Pair creation of bosons on a star with four arms

The a are boson annihilation operators. Enclose the lowest eigenvalue E₀ of
  (a) H = 5a₁†a₁ + 9a₂†a₂ + 9a₃†a₃ + 9a₄†a₄ + 9a₅†a₅ + (2a₁a₂ + 2a₁a₃ + 2a₁a₄ + 2a₁a₅ + h.c.)
  (b) H = 7a₁†a₁ + 7a₂†a₂ + 7a₃†a₃ + 7a₄†a₄ + 7a₅†a₅ + (2a₁a₂ + 2a₁a₃ + 2a₁a₄ + 2a₁a₅ + h.c.)
  (c) H = 7a₁†a₁ + 7a₂†a₂ + 11a₃†a₃ + 9a₄†a₄ + 9a₅†a₅ + (4a₁a₂ + 2a₁a₃ + 2a₁a₄ + 2a₁a₅ + h.c.)

Bounds are rounded outwards (lower ones down, upper ones up). Percentages come from the rounded numbers as printed.

(a) Write |A|² for A†A, and share each pair term between the squares of its two sites:
  |6a₁ + a₂† + a₃† + a₄† + a₅†|² = 4 + 36a₁†a₁ + a₂†a₂ + a₃†a₃ + a₄†a₄ + a₅†a₅ + (6a₁a₂ + 6a₁a₃ + 6a₁a₄ + 6a₁a₅ + a₃†a₂ + a₄†a₂ + a₅†a₂ + a₄†a₃ + a₅†a₃ + a₅†a₄ + h.c.)
  |3a₁† + 16a₂|² = 9 + 9a₁†a₁ + 256a₂†a₂ + (48a₁a₂ + h.c.)
  |3a₁† + 16a₃|² = 9 + 9a₁†a₁ + 256a₃†a₃ + (48a₁a₃ + h.c.)
  |3a₁† + 16a₄|² = 9 + 9a₁†a₁ + 256a₄†a₄ + (48a₁a₄ + h.c.)
  |3a₁† + 16a₅|² = 9 + 9a₁†a₁ + 256a₅†a₅ + (48a₁a₅ + h.c.)
Subtracting these from H with weights 1/12, 1/32, 1/32, 1/32, 1/32 leaves R, where
  24R = −35 + 21a₁†a₁ + 22a₂†a₂ + 22a₃†a₃ + 22a₄†a₄ + 22a₅†a₅ − (2a₃†a₂ + 2a₄†a₂ + 2a₅†a₂ + 2a₄†a₃ + 2a₅†a₃ + 2a₅†a₄ + h.c.).
Its quadratic part is diagonally dominant, hence nonnegative, so E₀ ≥ −35/24 ≥ −1.4584.

For an upper bound, take (15 − 2a₁†a₂† − 2a₁†a₃† − 2a₁†a₄† − 2a₁†a₅†)|0⟩. With amplitudes v₀ and vᵢⱼ, pair couplings g and frequencies ω, the energy is 2v₀Σ gᵢⱼvᵢⱼ + Σ (ωᵢ + ωⱼ)vᵢⱼ² over the squared norm. So ⟨H⟩ = [30·(−16) + 14·4 + 14·4 + 14·4 + 14·4]/241 = −256/241 ≤ −1.0622.

Hence −1.4584 ≤ E₀ ≤ −1.0622, a gap of 37% of the trial energy's depth below the vacuum (at 0). Numerically (uncertified) E₀ ≈ −1.2554, so the lower bound has 51% of the slack.

(b) Take
  |6a₁ + a₂† + a₃† + a₄† + a₅†|² = 4 + 36a₁†a₁ + a₂†a₂ + a₃†a₃ + a₄†a₄ + a₅†a₅ + (6a₁a₂ + 6a₁a₃ + 6a₁a₄ + 6a₁a₅ + a₃†a₂ + a₄†a₂ + a₅†a₂ + a₄†a₃ + a₅†a₃ + a₅†a₄ + h.c.)
  |a₁† + 6a₂|² = 1 + a₁†a₁ + 36a₂†a₂ + (6a₁a₂ + h.c.)
  |a₁† + 6a₃|² = 1 + a₁†a₁ + 36a₃†a₃ + (6a₁a₃ + h.c.)
  |a₁† + 6a₄|² = 1 + a₁†a₁ + 36a₄†a₄ + (6a₁a₄ + h.c.)
  |a₁† + 6a₅|² = 1 + a₁†a₁ + 36a₅†a₅ + (6a₁a₅ + h.c.)
Subtracting these from H with weights 1/6, 1/6, 1/6, 1/6, 1/6 leaves R, where
  6R = −8 + 2a₁†a₁ + 5a₂†a₂ + 5a₃†a₃ + 5a₄†a₄ + 5a₅†a₅ − (a₃†a₂ + a₄†a₂ + a₅†a₂ + a₄†a₃ + a₅†a₃ + a₅†a₄ + h.c.).
Its quadratic part is diagonally dominant, hence nonnegative, so E₀ ≥ −4/3 ≥ −1.3334.

For an upper bound, take (15 − 2a₁†a₂† − 2a₁†a₃† − 2a₁†a₄† − 2a₁†a₅†)|0⟩. So ⟨H⟩ = [30·(−16) + 14·4 + 14·4 + 14·4 + 14·4]/241 = −256/241 ≤ −1.0622.

Hence −1.3334 ≤ E₀ ≤ −1.0622, a gap of 26% of the trial energy's depth below the vacuum (at 0). Numerically E₀ ≈ −1.2554, so the upper bound has 71% of the slack.

(c) Take
  |12a₁ + 5a₂† + a₃† + 2a₄† + 2a₅†|² = 34 + 144a₁†a₁ + 25a₂†a₂ + a₃†a₃ + 4a₄†a₄ + 4a₅†a₅ + (60a₁a₂ + 12a₁a₃ + 24a₁a₄ + 24a₁a₅ + 5a₃†a₂ + 10a₄†a₂ + 10a₅†a₂ + 2a₄†a₃ + 2a₅†a₃ + 4a₅†a₄ + h.c.)
  |3a₁† + 10a₂|² = 9 + 9a₁†a₁ + 100a₂†a₂ + (30a₁a₂ + h.c.)
  |3a₁† + 20a₃|² = 9 + 9a₁†a₁ + 400a₃†a₃ + (60a₁a₃ + h.c.)
  |a₁† + 8a₄|² = 1 + a₁†a₁ + 64a₄†a₄ + (8a₁a₄ + h.c.)
  |a₁† + 8a₅|² = 1 + a₁†a₁ + 64a₅†a₅ + (8a₁a₅ + h.c.)
Subtracting these from H with weights 1/24, 1/20, 1/40, 1/8, 1/8 leaves R, where
  120R = −281 + 9a₁†a₁ + 115a₂†a₂ + 115a₃†a₃ + 100a₄†a₄ + 100a₅†a₅ − (25a₃†a₂ + 50a₄†a₂ + 50a₅†a₂ + 10a₄†a₃ + 10a₅†a₃ + 20a₅†a₄ + h.c.).
The quadratic part of 120R is 9|a₁|² + |−5a₂ − a₃ + 10a₄ − 2a₅|² + 10|3a₂ − a₃ − 2a₅|² + (8/7)|−4a₃ + 7a₅|² + (600/7)|a₃|², so E₀ ≥ −281/120 ≥ −2.3417.

For an upper bound, take (8 − 2a₁†a₂† − a₁†a₃† − a₁†a₄† − a₁†a₅†)|0⟩. So ⟨H⟩ = [16·(−14) + 14·4 + 18 + 16 + 16]/71 = −118/71 ≤ −1.6619.

Hence −2.3417 ≤ E₀ ≤ −1.6619, a gap of 41% of the trial energy's depth below the vacuum (at 0). Numerically E₀ ≈ −2.1865, so the upper bound has 77% of the slack.